Bound states of a waveguide link with two leads

A · ↑
B C D
· · ↓

A to D are unit squares. Each arrow continues its row or column to infinity. With hard walls, bound the eigenvalues λₙ of −∇² below the continuum.

Bounds are rounded outwards (lower ones down, upper ones up). Gaps and binding energies come from the printed numbers.

The leads are 1 wide, so the continuum's edge is π² = 9.869604. Cutting off the leads and separating these pieces, with Neumann conditions on all sides that aren't entirely wall, can only lower any level that lies below the edge:

piece | size | hard on | levels/π²
AB | 1×2 | left, bottom, top | (1/2)² + (1/2)² = 1/2; too high: (1/2)² + 1 = 5/4
C | 1×1 | bottom, top | too high: 0 + 1 = 1
D | 1×1 | right | (1/2)² + 0 = 1/4; too high: (1/2)² + 1 = 5/4

With two values below 1, at most two levels lie there. Hard walls around BCD give 10/9, too high to show binding.

Cut each lead off. A hard wall at the cut raises the levels. A Robin wall with the coefficient κ = √(t − ε), where t is that lead's threshold, can only lower any level that lies below the energy ε. With ε at the edge, finite elements (Lehmann–Goerisch from below, Ritz from above) bracket the count:

lead kept, in widths | Robin levels ≥ | hard levels ≤ | count | time
0 | 6.150, 9.641, 14.48 | 9.407, 12.30 | 1 to 2 | 0.2 s
1/2 | 7.546, 9.649, 12.05 | 8.403, 9.856, 14.71 | 2 | 0.3 s
3/2 | 7.873, 9.659, 10.44 | 7.924, 9.703, 12.19 | 2 | 0.3 s

Putting ε at each level gives the lower bounds below, and trial tails that decay at the rate κ give the upper ones. Binding is the edge minus the upper bound.

n | κ | lower | upper | binding/edge | gap/binding
1 | 1.403 | 7.89807 | 7.89825 | 20.0% | 0.0091%
2 | 0.4407 | 9.67503 | 9.67527 | 1.97% | 0.12%

So exactly two levels lie below the edge. The maps give the trial probabilities in percent (uncertified), with the sign of ψ, or ± where both signs matter.

n = 1, with 21% in the leads:
 1  ·  ·
 3 18 57

n = 2, with 9% in the leads:
+17   ·   ·
+54 +16  −4